8 particles with the Riesz repulsion 1/r⁶ in a periodic 3D cell

8 identical classical particles lie in a periodic cell of volume 8, which is the primitive cell of an fcc lattice. They and their images interact by v(r) = 1/r⁶. Enclose e₀, the least value of the energy per particle e.

Bounds, including the one on the difference from the infinite crystal, are rounded outwards (lower ones down, upper ones up). Gaps come from the printed bounds.

The edges are 2.245, 2.245, 2.245, and the wave exp(2πik·x) with indices (n₁ n₂ n₃) has k² = q/10.079, where q = 3n₁² + 3n₂² + 3n₃² − 2n₁n₂ − 2n₁n₃ − 2n₂n₃. Take Ewald's split v = s + w with s = ∫ exp(−τr²) τ² dτ/Γ(3) over τ > π, and let a hat denote the Fourier transform. Then e = b + ½ Σ s(r) + ½ Σ m ŵ(k). The first sum is over a particle's partners and images, averaged over particles, and the second over k ≠ 0, with m = |Σ exp(2πik·x)|²/64. The constant is b = [ŵ(0) − w(0)]/2 = 2.5838564. Both sums are nonnegative, so e₀ ≥ 2.58.

A Bravais lattice fits if its reciprocal basis has integer indices with determinant ±8. The best found are:
basis | q | first three r (partners) | ½ Σ s | ½ Σ m ŵ | e, at most
(2 0 0) (0 2 0) (0 0 2) | 12, 12, 12 | 1.122 (12), 1.587 (6), 1.944 (24) | 0.735778 | 0.293846 | 3.613481
(1 0 2) (1 2 2) (2 0 0) | 11, 11, 12 | 0.972 (2), 1.122 (6), 1.255 (4) | 0.949 | 0.331 | 3.864
(1 0 2) (1 2 0) (1 −1 −1) | 11, 11, 11 | 0.972 (2), 1.087 (4), 1.122 (2) | 1.011 | 0.347 | 3.942
(1 0 −1) (0 2 0) (2 2 2) | 8, 12, 12 | 0.972 (4), 1.122 (4), 1.485 (8) | 1.279 | 0.435 | 4.298
None of 304 numerical descents beats the first.

Following Delsarte and Yudin, move a function g(x) = Σ g_k cos(2πk·x)/8 from the first sum to the second. Both stay nonnegative if g lies below s summed over images and g_k ≥ −ŵ(k), and the bound rises by [g₀ − g(0)]/2. Linear programs find g, and Taylor bounds on boxes prove the inequality. Gaps are relative to the 1.03 between b and the upper bound. Unused waves have g_k = 0, so their ½ Σ m ŵ is dropped, which is listed for the best trial on the same scale. The relaxed (dual) optimum can give an unused wave an impossible m ≤ −0.002, and the first with k² < 5.5 is named.
q up to | waves | lower bound | gap | dropped | violated | seconds
3 | 8 | 2.700 | 89% | 29% | m(1 1 0) = −0.50 | 0.1
4 | 14 | 3.200 | 40% | 29% | m(2 1 1) = −0.14 | 0.1
12 | 58 | 3.5686 | 4.4% | 4.3% | – | 0.09
24 | 136 | 3.613112 | 0.036% | under 0.1% | – | 0.2 (second of two passes)
36 | 258 | 3.613465 | 0.0016% | under 0.1% | – | 0.1 (second of two passes)
So 3.613465 ≤ e₀ ≤ 3.613481. The smallest gaps also reflect the solver's tolerance, which tightens from row to row.

Some waves of the best certificate, with m averaged over those related by symmetry (uncertified; 0 means zero within the solvers' tolerance):
indices | number | q | k | ŵ | ŵ + g_k | m, relaxed | m, trial
(1 1 1) | 8 | 3 | 0.546 | 2.15 | 4.46 | 0 | 0
(1 1 0) | 6 | 4 | 0.630 | 1.39 | 2.93 | 0 | 0
(2 1 1) | 12 | 8 | 0.891 | 0.280 | 0.368 | 0 | 0
(2 2 1) | 24 | 11 | 1.045 | 0.0902 | 0.00024 | 0 | 0
(2 2 2) | 8 | 12 | 1.091 | 0.0624 | 0 | 1 | 1
(2 2 0) | 6 | 16 | 1.260 | 0.0147 | 0 | 1 | 1
(3 2 2) | 24 | 19 | 1.373 | 0.00509 | 0.00024 | 0 | 0
(3 2 1) | 24 | 20 | 1.409 | 0.00358 | 0.0066 | 0 | 0
(3 3 2) | 24 | 24 | 1.543 | 0.000896 | 0.018 | 0 | 0

The infinite fcc crystal has e = 3.6134803. The trial matches that, and nothing in this cell is more than 1.6×10⁻⁵ lower.